The best order of 6 unequal line charges on a ring

6 classical particles move on a circle of radius 1: 2 of kind A (charge q = 2), 1 of kind B (charge q = 3), 2 of kind C (charge q = 4) and 1 of kind D (charge q = 6). A pair at chord distance r adds −qq′ ln r. Find the order in the ground state, and enclose its energy E₀.

Bounds, including the cost of other orders, are rounded outwards (lower ones down, upper ones up), and the closest rival's energy down and its slack up. Percentages come from the printed bounds.

Clusters first. Each pair is best off diametrically opposite, which gives AA 1 × (−2.7726), AB 2 × (−4.1589), AC 4 × (−5.5452), AD 2 × (−8.3178), BC 2 × (−8.3178), BD 1 × (−12.4766), CC 1 × (−11.0904), CD 2 × (−16.6355). So E₀ ≥ −123.39. The sum of a triple's three such pair energies has the minimum (certified as below) AAB −8.859 (×1), AAC −11.229 (×2), AAD −16.152 (×1), ABC −14.535 (×4), ABD −20.587 (×2), ACC −17.995 (×2), ACD −25.202 (×4), BCC −22.065 (×1), BCD −30.180 (×2), CCD −35.436 (×1). Each pair lies in 4 triples, and dividing the total by 4 gives E₀ ≥ −100.37. The 15 clusters of 4, divided by 6, give −85.83. The 6 clusters of 5, divided by 4, give −75.55.

In a fixed cyclic order a pair's angle θ stays between 0 and 2π, and with r = 2 sin(θ/2) its energy has a second derivative of at least (1/4)qq′. Under shifts δ with Σqδ = 0, the pairs' Taylor terms ½ × (1/4)qq′(δ − δ′)² add up to (21/8)Σqδ², as Σq = 21. So trial angles with net torques G (per radian) bound their whole order by E ≥ E_trial − Σ (2/21)G²/q. Take ACBCAD at 0, 53.3, 113.9, 174.5, 227.8, 293.9 degrees. For each later particle, a row gives the distance, the pair energy and the torque on that particle, each calculated from the angles.
A₁ | 0.8971, 0.8689, 7.9704 | 1.6764, −3.09986, 1.9519 | 1.9977, −5.53596, 0.1921 | 1.8285, −2.414, −0.8863 | 1.0907, −1.04229, −9.2216
C₂ | 1.0091, −0.10817, 10.2678 | 1.7424, −8.88447, 4.5078 | 1.9977, −5.53596, 0.1921 | 1.7268, −13.11036, −7.0122
B₃ | 1.0091, −0.10817, 10.2678 | 1.6764, −3.09986, 1.9519 | 2, −12.47665, 0
C₄ | 0.8971, 0.8689, 7.9704 | 1.7268, −13.11036, 7.0122
A₅ | 1.0907, −1.04229, 9.2216
particle | G | slack
A₁ | −0.0065 | 2.0×10⁻⁶
C₂ | 0.0149 | 5.3×10⁻⁶
B₃ | 0 | 0
C₄ | −0.0149 | 5.3×10⁻⁶
A₅ | 0.0065 | 2.0×10⁻⁶
D₆ | 0 | 0
The rows' pair energies sum to −11.22321 − 27.63896 − 15.68468 − 12.24146 − 1.04229. The minimum for ACBCAD is therefore in [−67.83062, −67.83060].

trial for ACBCAD | lower | upper | gap/(Σ_pairs qq′)
equal spacing | −68.37 | −67.51 | 0.48%
equilibrium rounded to 5° | −67.862 | −67.813 | 0.028%
equilibrium rounded to 1° | −67.8349 | −67.8280 | 0.0039%
equilibrium rounded to 0.1° | −67.830617 | −67.830601 | 9.0×10⁻⁶%
Here Σ_pairs qq′ = 178. Measured from the final upper bound, the cluster bounds leave 31%, 18%, 10% and 4.3%.

The closest rival, ABCCAD, taken at 0, 46.2, 106.7, 174.7, 228.3, 294.4, has the torques 0.0123, −0.0006, −0.024, 0.0509, −0.0191, −0.0195, so it can't go below its energy less its slack, −67.8152 − 0.0002 = −67.8154. Certifying all 16 orders (up to rotation and reflection) at their equilibria, in interval arithmetic, took 0.02 s.
rank | order | spacings, each to the nearest degree | E, at least
1 | ACBCAD | 53, 61, 61, 53, 66, 66 | −67.830608
2 | ABCCAD | 46, 60, 68, 54, 66, 66 | −67.8152
3 | ACACBD | 53, 52, 52, 61, 75, 66 | −67.8050
4 | ABDACC | 46, 74, 66, 54, 68, 52 | −67.7910
5 | AACCBD | 38, 52, 68, 61, 75, 65 | −67.7726
6 | ABCACD | 46, 60, 53, 53, 82, 66 | −67.7625
7 | ABCADC | 45, 60, 53, 66, 82, 53 | −67.7533
8 | ABCDAC | 45, 61, 83, 66, 53, 52 | −67.7489
9 | AACBCD | 38, 52, 60, 61, 83, 65 | −67.7412
10 | ABDCAC | 46, 74, 82, 53, 52, 52 | −67.7353
11 | ABACCD | 46, 45, 52, 69, 83, 66 | −67.725
12 | AABCCD | 38, 45, 60, 69, 83, 65 | −67.706
13 | AACBDC | 38, 52, 61, 75, 82, 52 | −67.703
14 | AABDCC | 38, 45, 74, 83, 69, 52 | −67.673
15 | ABACDC | 45, 45, 52, 83, 83, 52 | −67.667
16 | AABCDC | 37, 45, 61, 83, 82, 52 | −67.639
The first equilibrium's energy is at most −67.830607. So −67.830608 ≤ E₀ ≤ −67.830607, and the ground state is ACBCAD. Any inequivalent order costs at least 0.015 more, about 0.0084% of Σ_pairs qq′.